Closed-walk bounds for the Kitaev model on a modulated hyperoctagon lattice, K = (2, 3, 3, 1)

Spins 1/2, with their three Pauli matrices Γ, sit on an infinite hyperoctagon lattice with a periodic pattern of couplings. Its 3D cell has four sites (A1, A2, B, C), and A2(0,1,0) is A2 shifted by (0,1,0) cells. Each cell's six bonds form four symmetry classes:
class 1, K₁ = 2: A1–B, A2–B (making three-site paths)
class 2, K₂ = 3: A1–A2(0,1,0) (making dimers)
class 3, K₃ = 3: A1–C(0,0,−1), A2–C(1,0,0) (making three-site paths)
class 4, K₄ = 1: B–C (making dimers)
A site uses a different Γ for each of its bonds in H = Σ K ΓᵢΓⱼ. Bound the ground-state energy per site, e, without assuming a flux sector.

Bounds are rounded outwards (lower ones down, upper ones up). Gaps come from the printed bounds.

Kitaev's mapping turns H into free Majorana fermions with conserved bond signs uᵢⱼ = −uⱼᵢ = ±1. For the best signs, e = −⟨|ε|⟩/2, averaged over the eigenvalues ε of Mᵢⱼ = iKuᵢⱼ. Row sums show |ε| ≤ 8. The moments μₙ = ⟨εⁿ⟩ count closed walks, and odd loops cancel against their reverses. Let w₁, w₂, w₃, w₄ be the mean product of iu around these loops, from −1 (π flux) to 1:
w₁: A1–B–A2–C(1,0,0)–A1(1,0,1)–A2(1,1,1)–B(1,1,1)–A1(1,1,1)–C(1,1,0)–A2(0,1,0), one decagon a cell
w₂: A1–A2(0,1,0)–C(1,1,0)–B(1,1,0)–A2(1,1,0)–A1(1,0,0)–C(1,0,−1)–A2(0,0,−1)–B(0,0,−1)–C(0,0,−1), two decagons a cell
w₃: A1–B–C–A1(0,0,1)–A2(0,1,1)–B(0,1,1)–A1(0,1,1)–C(0,1,0)–B(0,1,0)–A2(0,1,0), two decagons a cell
w₄: A1–B–A2–C(1,0,0)–B(1,0,0)–A1(1,0,0)–C(1,0,−1)–A2(0,0,−1)–B(0,0,−1)–C(0,0,−1), one decagon a cell
With ΣK² = 22 at A1, 9 at B and 19 at C,
  μ₂ = 18
  μ₄ = 567
  μ₆ = 40743/2
  μ₈ = 776385
  μ₁₀ = 30635253 + 58320w₁ + 29160w₂ + 12960w₃ + 6480w₄
  μ₁₂ = 2475135063/2 + 8258112w₁ + 4234032w₂ + 1881792w₃ + 917568w₄
  μ₁₄ = 101722590369/2 + 741935376w₁ + 389705904w₂ + 174563424w₃ + 84097440w₄ + 2939328v
where −1 ≤ v ≤ 1 averages the six further loops a cell that 14 steps can trace.

Cauchy–Schwarz gives e ≥ −√μ₂/2 ≥ −2.1214. An even polynomial that touches t = |ε| from above at 2 and 6 uses more:
  10944 + 3760t² − 92t⁴ + t⁶ − 12288t = (t − 2)²(t − 6)²(76 + 16t + t²) ≥ 0.
Averaging gives 12288⟨|ε|⟩ ≤ 93663/2 for any flux. So e ≥ −31221/16384 > −1.9056.

For a trial sector, take u = 1 along each bond as listed, but −1 on A1–B, repeated in every cell. Then w₁ = 1, w₂ = 1, w₃ = 1 and w₄ = 1, and this sector has μ₄ = 567 and μ₆ = 40743/2. Hölder's inequality gives e ≤ −√(μ₂³/μ₄)/2 ≤ −1.6035, and polynomials under |ε| of degree 8, 12, 16, 20 and 32 give −1.7359, −1.7901, −1.8109, −1.8209 and −1.8334. An uncertified band sum is −1.8416.

Any even polynomial above |ε| on [0, 8] bounds e from below once every loop is given its worst flux. A linear program picks one of each degree, and Sturm's theorem checks it. The last two columns describe the uncertified optimum, and like the gap they use the loop relations.
degree | loop types | e ≥ | with loop relations | relative gap to −1.8334 | touches at t | w₁, w₂, w₃, w₄
2 | 0 | −2.1214 | −2.1214 | 16% | 4.2 | –
4 | 0 | −2.0115 | −2.0115 | 9.7% | 3.6, 8.0 | –
6 | 0 | −1.9029 | −1.9029 | 3.8% | 2.2, 6.1 | –
8 | 0 | −1.8881 | −1.8881 | 3.0% | 2.0, 5.8, 8.0 | –
10 | 4 | −1.8694 | −1.8694 | 2.0% | 1.7, 4.9, 6.5 | 1, 1, 1, 1
12 | 4 | −1.8653 | −1.8653 | 1.7% | 1.6, 4.6, 6.3, 8.0 | 1, 1, 1, 1
14 | 8 | −1.8584 | −1.8584 | 1.4% | 1.4, 3.7, 5.7, 6.7 | 1, 1, 1, 1
16 | 31 | −1.8574 | −1.8563 | 1.2% | 1.3, 3.5, 5.5, 6.6, 8.0 | 1, 1, 1, 1
18 | 83 | −1.8555 | −1.8520 | 1.0% | 1.1, 2.9, 5.0, 6.1, 6.9 | 1, 1, 1, 1
20 | 176 | −1.8553 | −1.8509 | 0.95% | 1.1, 2.8, 4.8, 6.0, 6.8, 8.0 | 1, 1, 1, 1
The 7536 loop relations at degree 20 are among the linear inequalities that follow when two loops' signs fix that of a third.

The best lower bound is the table's entry for degree 20 with loop relations, from a separate polynomial that isn't printed. So −1.8509 ≤ e ≤ −1.8334. The 0.0175 between the bounds is too wide for this energy argument to fix the sign of w₁, w₂ or w₃. Only w₁, w₂ and w₃ were tested in this way.